Three-index conditions on a few orbitals: gallane (GaH₃), (6e, 7o)

The model geometry is planar D3h, with these bond lengths in Å: each Ga–H 1.57. H is the Coulomb Hamiltonian of 6 electrons in the 7 natural orbitals of a ¹A₁ CASSCF/cc-pVDZ solution, with 14 inner orbitals (7 a₁, 1 a₂, 3 b₁, 3 b₂) kept full. This finite model is defined by its integrals in double precision, and its lower bounds say nothing about the continuum.

Orbitals (C2v labels; main atomic weights; outer means beyond the valence shells):
1 (a₁): σ(Ga–H); Ga 4s 50%, H2/H3 1s 40%
2 (b₂): σ(Ga–H2, Ga–H3); H2/H3 1s 60%, Ga 4p 39%
3 (a₁): σ(Ga–H1); H1 1s 48%, Ga 4p 38%
4 (a₁): σ*(Ga–H); Ga 4s 46%, H2/H3 1s 35%
5 (b₂): σ*(Ga–H2, Ga–H3); Ga 4p 55%, H2/H3 1s 39%
6 (a₁): σ*(Ga–H1); Ga 4p 55%, H1 1s 27%
7 (b₁): outer

The determinant Φ with occupations |2220000⟩ lies at −1924.9277 hartree. E is H's lowest singlet eigenvalue, in millihartree (mEh) from there, and −E will be called the correlation energy. On which orbitals must T1 and T2′ be imposed to mend the DQG lower bound?

Energy bounds are rounded outwards (lower ones down, upper ones up). The gaps and percentages that follow come from the printed numbers.

⟨H⟩ is linear in the one- and two-electron density matrices (the moments), so its minimum under conditions that every state obeys is a lower bound, here certified in interval arithmetic. The minimizing moments are called the optimum. With annihilators a, occupations n = a†a and their total N, ⟨B†B⟩ ≥ 0 for any linear combination B of monomials aa (D), a†a† (Q) or a†a (G). For aaa (T1) or a†aa (T2), the three-electron terms cancel in ⟨B†B + BB†⟩ ≥ 0. T2′ is ⟨B†B + CC†⟩ ≥ 0, where C is of type a†aa and B adds single annihilators to it. The moments are spin-invariant, and obey the sum rules ⟨X(N − 6)⟩ = ⟨XS_z⟩ = 0 for X = 1 or a†a.

Full CI (152 ¹A₁ functions) gives a state Ψ with the leading weights |2220000⟩ 0.963, |1121100⟩ 0.0060, |2022000⟩ 0.0042, |2202000⟩ 0.0034, |2201010⟩ 0.0032, |2200020⟩ 0.0029 and occupations 1.984, 1.973, 1.969, 0.035, 0.017, 0.016, 0.007. Ψ proves E ≤ −48.3036 and is numerically exact, so a lower bound's gap to that is its own slack. DQG gives E ≥ −52.04 in 0.2 s, a gap of 3.7364 mEh, or 7.7% of the correlation energy.

Restricted to k orbitals, T1 and T2′ are matrices with one row for each operator, or k(2k² − k + 1) spin-adapted rows. The DQG optimum, with (uncertified) occupations 1.980, 1.972, 1.968, 0.034, 0.020, 0.019, 0.007, violates them by over 10⁻⁵ on 11 of the 21 pairs, 31 of the 35 triples and 35 of the 35 quadruples of orbitals. An eigenvalue is the least value of a condition's mean square over B with coefficients of norm 1. Each line below adds the conditions on one of the most violated sets to DQG, or on all sets of a size at once, as separate matrices.
orbitals | rows | lowest eigenvalue | E ≥ | DQG gap closed
{1,5} | 14 | −0.00039 | −52.04 | 0%
{1,6} | 14 | −0.00038 | −52.04 | 0%
{2,4,6} | 48 | −0.0022 | −51.91 | 3.5%
{3,4,6} | 48 | −0.0017 | −51.92 | 3.2%
{1,3,4} | 48 | −0.0016 | −51.85 | 5.1%
{1,3,4,6} | 116 | −0.0041 | −51.03 | 27%
{1,2,4,5} | 116 | −0.0036 | −51.57 | 13%
{2,3,4,6} | 116 | −0.0032 | −51.73 | 8.3%
{1,2,4,6} | 116 | −0.0031 | −51.78 | 7.0%
all pairs | 294 | – | −52.01 | 0.8%
all triples | 1680 | – | −51.43 | 16%
all quadruples | 4060 | – | −50.33 | 46%

Now grow the best of those quadruples, 1 [σ(Ga–H)], 3 [σ(Ga–H1)], 4 [σ*(Ga–H)] and 6 [σ*(Ga–H1)], by adding each time the orbital that exposes the lowest eigenvalue. The DQG optimum violates T1 on the set. Take B₁ = a₆↑a₃↑a₁↓ and B₂ = a₆↓a₃↑a₁↑ (braces are anticommutators).
rounded mean of | Ψ | DQG
{B₁†, B₁} = n₁↓n₃↑n₆↑ + (1−n₁↓)(1−n₃↑)(1−n₆↑) = 1 − n₁↓ − n₃↑ − n₆↑ + n₁↓n₃↑ + n₁↓n₆↑ + n₃↑n₆↑ | 0.0032 | 0.0006
{B₂†, B₂} = n₁↑n₃↑n₆↓ + (1−n₁↑)(1−n₃↑)(1−n₆↓) | 0.0014 | 0.0002
{B₁†, B₂} = [n₃↑ + (1−n₃↑)]a†₁↓a†₆↑a₆↓a₁↑ = a†₁↓a†₆↑a₆↓a₁↑ | 0.0002 | 0.0009
In the last column the cross term's size exceeds the Cauchy–Schwarz limit √(0.0006×0.0002) = 0.0003. For B = B₁ − B₂, ⟨B†B + BB†⟩ = 0.0006 + 0.0002 − 2×0.0009 = −0.0010, against 0.0042 in Ψ.
The DQG optimum violates T2′ on the set. Take B₁ = a†₁↓a₄↑a₁↑ and B₂ = a†₆↓a₆↑a₄↑.
rounded mean of | Ψ | DQG
{B₁†, B₁} = n₁↑(1−n₁↓)n₄↑ + (1−n₁↑)n₁↓(1−n₄↑) = n₁↓ − n₁↑n₁↓ + n₁↑n₄↑ − n₁↓n₄↑ | 0.0049 | 0.0007
{B₂†, B₂} = n₄↑n₆↑(1−n₆↓) + (1−n₄↑)(1−n₆↑)n₆↓ | 0.0008 | −0.0002
{B₁†, B₂} = −[n₄↑ + (1−n₄↑)]a†₁↑a†₆↓a₆↑a₁↓ = −a†₁↑a†₆↓a₆↑a₁↓ | −0.0002 | −0.0009
The last column's −0.0002 for B₂ is already impossible, and the cross term makes it worse. For B = B₁ + B₂, ⟨B†B + BB†⟩ = 0.0007 − 0.0002 − 2×0.0009 = −0.0013, against 0.0053 in Ψ. With 116 rows on {1,3,4,6} (0.3 s), E ≥ −51.03: 27% of the DQG gap is closed.

Adding orbital 2, 5 or 7 would expose an eigenvalue of −0.0012, −0.0031 or −0.0012, so 5 [σ*(Ga–H2, Ga–H3)] is next. The previous optimum violates T2′ on the enlarged set. Take B₁ = a†₄↓a₆↑a₅↑ and B₂ = a†₅↓a₆↑a₄↑.
rounded mean of | Ψ | optimum
{B₁†, B₁} = (1−n₄↓)n₅↑n₆↑ + n₄↓(1−n₅↑)(1−n₆↑) = n₄↓ − n₄↓n₅↑ − n₄↓n₆↑ + n₅↑n₆↑ | 0.0092 | 0.0108
{B₂†, B₂} = n₄↑(1−n₅↓)n₆↑ + (1−n₄↑)n₅↓(1−n₆↑) | 0.0035 | 0.0006
{B₁†, B₂} = −[n₆↑ + (1−n₆↑)]a†₅↑a†₅↓a₄↓a₄↑ = −a†₅↑a†₅↓a₄↓a₄↑ | −0.0050 | −0.0047
In the last column the cross term's size exceeds the Cauchy–Schwarz limit √(0.0108×0.0006) = 0.0025. For B = B₁ + 2B₂, ⟨B†B + BB†⟩ = 0.0108 + 4×0.0006 − 4×0.0047 = −0.0056, against 0.0032 in Ψ. With 230 rows on {1,3,4,5,6} (0.4 s), E ≥ −50.230: 48% of the DQG gap is closed.

Adding orbital 2 or 7 would expose an eigenvalue of −0.0044 or −0.0011, so 2 [σ(Ga–H2, Ga–H3)] is next. The previous optimum violates T1 on the enlarged set. Take B₁ = a₄↓a₂↑a₁↑, B₂ = a₆↓a₂↑a₁↑ and B₃ = a₅↓a₃↑a₁↑.
rounded mean of | Ψ | optimum
{B₁†, B₁} = n₁↑n₂↑n₄↓ + (1−n₁↑)(1−n₂↑)(1−n₄↓) = 1 − n₁↑ − n₂↑ − n₄↓ + n₁↑n₂↑ + n₁↑n₄↓ + n₂↑n₄↓ | 0.00636 | 0.00671
{B₂†, B₂} = n₁↑n₂↑n₆↓ + (1−n₁↑)(1−n₂↑)(1−n₆↓) | 0.00548 | 0.00599
{B₃†, B₃} = n₁↑n₃↑n₅↓ + (1−n₁↑)(1−n₃↑)(1−n₅↓) | 0.00495 | 0.00393
{B₁†, B₂} = [n₁↑n₂↑ − (1−n₁↑)(1−n₂↑)]a†₄↓a₆↓ = −(1 − n₁↑ − n₂↑)a†₄↓a₆↓ | 0.00411 | 0.00489
{B₁†, B₃} = [n₁↑ + (1−n₁↑)]a†₂↑a†₄↓a₅↓a₃↑ = a†₂↑a†₄↓a₅↓a₃↑ | −0.00249 | −0.00128
{B₂†, B₃} = [n₁↑ + (1−n₁↑)]a†₂↑a†₆↓a₅↓a₃↑ = a†₂↑a†₆↓a₅↓a₃↑ | 0.00155 | 0.00299
For B = B₁ − B₂ + B₃, the last column gives ⟨B†B + BB†⟩ = 0.00671 + 0.00599 + 0.00393 − 2×0.00489 − 2×0.00128 − 2×0.00299 = −0.00169, against 0.00049 in Ψ.
The previous optimum violates T2′ on the enlarged set. Take B₁ = a†₂↓a₆↑a₅↑, B₂ = a†₂↓a₅↑a₄↑, B₃ = a†₄↓a₅↑a₂↑ and B₄ = a†₅↓a₅↑a₁↑.
rounded mean of | Ψ | optimum
{B₁†, B₁} = (1−n₂↓)n₅↑n₆↑ + n₂↓(1−n₅↑)(1−n₆↑) = n₂↓ − n₂↓n₅↑ − n₂↓n₆↑ + n₅↑n₆↑ | 0.97632 | 0.97753
{B₂†, B₂} = (1−n₂↓)n₄↑n₅↑ + n₂↓(1−n₄↑)(1−n₅↑) | 0.97322 | 0.97585
{B₃†, B₃} = n₂↑(1−n₄↓)n₅↑ + (1−n₂↑)n₄↓(1−n₅↑) | 0.00646 | 0.00584
{B₄†, B₄} = n₁↑n₅↑(1−n₅↓) + (1−n₁↑)(1−n₅↑)n₅↓ | 0.00515 | 0.00429
{B₁†, B₂} = −[(1−n₂↓)n₅↑ − n₂↓(1−n₅↑)]a†₆↑a₄↑ = (n₂↓ − n₅↑)a†₆↑a₄↑ | 0.00296 | 0.00395
{B₁†, B₃} = −[n₅↑ + (1−n₅↑)]a†₄↓a†₆↑a₂↓a₂↑ = −a†₄↓a†₆↑a₂↓a₂↑ | 0.02830 | 0.02969
{B₁†, B₄} = −[n₅↑ + (1−n₅↑)]a†₅↓a†₆↑a₂↓a₁↑ = −a†₅↓a†₆↑a₂↓a₁↑ | 0.01226 | 0.00139
{B₂†, B₃} = −[n₅↑ + (1−n₅↑)]a†₄↑a†₄↓a₂↓a₂↑ = −a†₄↑a†₄↓a₂↓a₂↑ | 0.06430 | 0.06533
{B₂†, B₄} = −[n₅↑ + (1−n₅↑)]a†₄↑a†₅↓a₂↓a₁↑ = −a†₄↑a†₅↓a₂↓a₁↑ | 0.04035 | 0.04488
{B₃†, B₄} = −[n₅↑ + (1−n₅↑)]a†₂↑a†₅↓a₄↓a₁↑ = −a†₂↑a†₅↓a₄↓a₁↑ | 0.00421 | 0.00438
For B = B₁ + B₂ − 26B₃ + 15B₄, the last column gives ⟨B†B + BB†⟩ = 0.97753 + 0.97585 + 676×0.00584 + 225×0.00429 + 2×0.00395 − 52×0.02969 + 30×0.00139 − 52×0.06533 + 30×0.04488 − 780×0.00438 = −0.09497, against 0.96047 in Ψ. With 402 rows on {1,2,3,4,5,6} (1.3 s), E ≥ −48.4971: 95% of the DQG gap is closed.

Orbital 7 [outer] comes last. With 644 rows on {1,2,3,4,5,6,7} (1.7 s), E ≥ −48.3256: 99.4% of the DQG gap is closed, and 0.0220 mEh (0.046% of the correlation energy) is left.

Leaving one orbital out loses part of the full gain, from DQG to T1 and T2′ on all orbitals:
orbital | occupation in Ψ | E ≥ | share of the full gain lost
1 [σ(Ga–H)] | 1.984 | −50.138 | 49%
2 [σ(Ga–H2, Ga–H3)] | 1.973 | −49.838 | 41%
3 [σ(Ga–H1)] | 1.969 | −50.33 | 54%
4 [σ*(Ga–H)] | 0.035 | −50.47 | 58%
5 [σ*(Ga–H2, Ga–H3)] | 0.017 | −49.874 | 42%
6 [σ*(Ga–H1)] | 0.016 | −50.38 | 55%
7 [outer] | 0.007 | −48.4971 | 4.6%

So 6 of the 7 orbitals, with 62% of the rows, bring 95% of what all 7 gain.